Bosons with density-assisted hopping on the ladder with unequal legs at filling 1/2

Each site of the infinite ladder with unequal legs (one leg of A sites and one of B sites) holds any number of bosons, n = b†b. An A site (1/2 of all) has 2 AA bonds and 1 rung bond, and a B site has 2 BB bonds and 1 rung bond.
H = −Σ_AA K_ij − 2 Σ_BB K_ij − 3 Σ_rung K_ij + Σ u_i, with K_ij = b_i†b_j + 0.05b_i†(n_i + n_j)b_j + h.c. and u = (5/2)n(n − 1), to which B sites add n.
Bound e, the lowest energy per site at mean density ⟨n⟩ = 1/2.

Bounds and percentage ranges are rounded outwards (lower ends down, upper ends up). Gaps and other percentages come from the printed numbers.

Anderson's bound writes H as a sum of overlapping cluster Hamiltonians h, each at least its lowest level. A chemical potential handles the density: replacing u by v = u + 4.5n shifts e by 2.25. Each h conserves N = Σ n, so small N can be diagonalized (levels at or near the minimum are rounded down, to certified floors). For the tail of large N, h is bounded by a sum of one-site floors, since K_ij ≤ κ_i + κ_j with κ = 0.95n + 0.1n².
An AA bond has h = −K₁₂ + 0.2(v₁ + v₂). On |1, 1⟩, |2, 0⟩ (symmetrized) it is [1.8, −2.1; −2.1, 2.8]. For N = 0…2 the lowest levels are 0, −0.1001, 0.141. For whole n the floor is 0.4n² − 0.55n ≥ 0.6n − 0.75 on each end, so h ≥ 0.6N − 1.5, which is at least 0.3 from N = 3 on.
A BB bond has h = −2K₁₂ + (2/7)(v₁ + v₂). On |1, 1⟩, |2, 0⟩ (symmetrized) it is [22/7, −4.2; −4.2, 32/7]. For N = 0…3 the lowest levels are 0, −0.4286, −0.403, 0.11. For whole n the floor is (18/35)n² − (73/70)n ≥ 0.6n − 43/35 on each end, so h ≥ 0.6N − 86/35, which is at least −0.0572 from N = 4 on.
A rung bond, from A to B, has h = −3K₁₂ + 0.6v₁ + (3/7)v₂. On |0, 2⟩, |1, 1⟩, |2, 0⟩ it is [48/7, −3.15√2, 0; −3.15√2, 177/35, −3.15√2; 0, −3.15√2, 8.4]. For N = 0…3 the lowest levels are 0, −0.4764, −0.118, 1.15. For whole n the floor is 1.2n² − 1.65n ≥ 2n − 2.5 on A and (27/35)n² − (219/140)n ≥ 2n − 283/70 on B, so h ≥ 2N − 229/35, which is at least 1.4571 from N = 4 on.
So e ≥ −2.25 + 1/2 × (−0.1001) + 1/2 × (−0.4286) + 1/2 × (−0.4764) ≥ −2.753.

For the star of bonds around an A site, let h be 0.4u + 1.55n at the centre, plus the mean of 0.17u + 0.88n − K over its 2 AA neighbours, plus 0.08u + 0.59n − 0.78K for its rung neighbour. For N = 0…6 the lowest levels are 0, −0.1181, −0.112, 0.003, 0.224, 0.552, 0.986. For whole n the floor is 0.822n² − 1.141n ≥ 0.24n − 0.559 on the centre, 0.1625n² − 0.2475n ≥ 0.24n − 0.325 on each of 2 tips and 0.122n² − 0.271n ≥ 0.24n − 0.534 on one tip, so h ≥ 0.24N − 1.743, which is at least −0.063 from N = 7 on.
For the star of bonds around a B site, let h be 0.67u + 2.56n at the centre, plus the mean of 0.25u + 1.15n − 2K over its 2 BB neighbours, plus 0.43u + 1.87n − 2.22K for its rung neighbour. For N = 0…8 the lowest levels are 0, −0.505, −0.731, −0.7391, −0.541, −0.139, 0.466, 1.274, 2.284. For whole n the floor is 1.253n² − 2.454n ≥ 1.2n − 2.401 on the centre, 0.2125n² − 0.5625n ≥ 1.2n − 3.65 on each of 2 tips and 0.853n² − 1.314n ≥ 1.2n − 1.661 on one tip, so h ≥ 1.2N − 11.362, which is at least −0.562 from N = 9 on.
The stars add up to H with u replaced by u + 4.3n, so e ≥ −2.15 + 1/2 × (−0.1181) + 1/2 × (−0.7391) ≥ −2.579.

Trial states bound e from above. The best Gutzwiller product of one-site states that was found has probabilities P(0), P(1), … ≈ 0.608, 0.341, 0.048, 0.003, <0.001, … with |⟨b⟩| = 0.66 on A, and 0.537, 0.379, 0.077, 0.007, <0.001, … with |⟨b⟩| = 0.73 on B. From its unrounded amplitudes, on-site energy 0.666 and hopping −3.081 give e ≤ −2.415. Products of clusters of 2 sites, holding all the rung bonds, give −2.431. Matrix-product states of bond dimension 2, 4, 8 and 12 give −2.463, −2.470, −2.471 and −2.471.

In the table, a cluster's bonds first have equal weights within a class, each with its share of its ends. Then each u, n and bond gets its own weight. The chemical potential is optimized for every entry. Sectors up to the listed N are certified one by one, on symmetric states, which hold the lowest level by Perron–Frobenius. A double star is a bond and every bond that touches it. 'With all neighbours' adds every adjacent site, and all bonds among them. Gaps from the reweighted bounds to −2.471 are relative to T = 3.06, the size of the hopping energy in the matrix-product state.
clusters | sites | N ≤ | states in the largest sector | e ≥ (equal) | e ≥ (reweighted) | gap | seconds
bonds | 2, 2, 2 | 24 | 25 | −2.753 | −2.751 | 9.2% | 0.4
stars | 4, 4 | 8 | 95 | −2.578 | −2.573 | 3.3% | 0.4
4-rings | 4 | 8 | 85 | −2.585 | −2.585 | 3.7% | 0.09
double stars | 6, 6, 6 | 12 | 3108 | −2.539 | −2.527 | 1.8% | 3
two 4-rings on one bond | 6 | 12 | 3164 | −2.534 | −2.530 | 1.9% | 1
bonds with all neighbours | 6, 6, 6 | 15 | 7872 | −2.532 | −2.525 | 1.8% | 8
4-rings with all neighbours | 8 | 15 | 85272 | −2.513 | −2.507 | 1.2% | 22

Once averaged over the lattice's symmetries, a state has the same ⟨n⟩, ⟨u⟩ and ⟨K⟩ throughout each class, and reweighting exploits that. The optimum of the equally weighted 4-rings with all neighbours has these uncertified averages:
part | averages | its best share of the class's u or K
α: 2 A sites of degree 3 | ⟨n⟩ = 0.44, ⟨u⟩ = 0.20 | 0.87
β: 2 B sites of degree 3 | ⟨n⟩ = 0.56, ⟨u⟩ = 0.94 | 0.83
γ: 2 A sites of degree 2 | ⟨n⟩ = 0.45, ⟨u⟩ = 0.18 | 0.13
δ: 2 B sites of degree 2 | ⟨n⟩ = 0.55, ⟨u⟩ = 0.88 | 0.17
1 AA bond α–α | ⟨K⟩ = 0.86 | 0.49
2 rung bonds α–β | ⟨K⟩ = 1.00 | 0.91
2 AA bonds α–γ | ⟨K⟩ = 0.88 | 0.51
1 BB bond β–β | ⟨K⟩ = 1.12 | 0.50
2 BB bonds β–δ | ⟨K⟩ = 1.12 | 0.50
2 rung bonds γ–δ | ⟨K⟩ = 1.01 | 0.09
After reweighting, ⟨u⟩ = 0.20 on A sites, ⟨u⟩ = 0.93 on B sites, ⟨K⟩ = 0.88 on AA bonds, ⟨K⟩ = 1.01 on rung bonds and ⟨K⟩ = 1.12 on BB bonds. Leaving the weights of n, of u or of the bonds unoptimized gives −2.510, −2.513 or −2.512. With all weights free, also making equivalent sites agree on every P(n) up to n = 4 adds nothing visible. At the reweighted optimum (−2.507) the 8-site cluster has N = 4. Thus −2.507 ≤ e ≤ −2.471, and the Gutzwiller bound is too high by 1.8% to 3.1% of T.

With the hopping scaled by s, using reweighted double stars:
s | e ≥ | Gutzwiller e ≤ | its largest |⟨b⟩|
1/4 | −0.357 | −0.274 | 0.65
1/2 | −1.034 | −0.924 | 0.68
3/4 | −1.769 | −1.654 | 0.71
5/4 | −3.298 | −3.192 | 0.75
As e is concave in s, the true hopping energy at s = 1 is at least (−3.298 + 2.471)/0.25 = −3.308 and at most (−2.471 + 1.034)/0.5 = −2.874.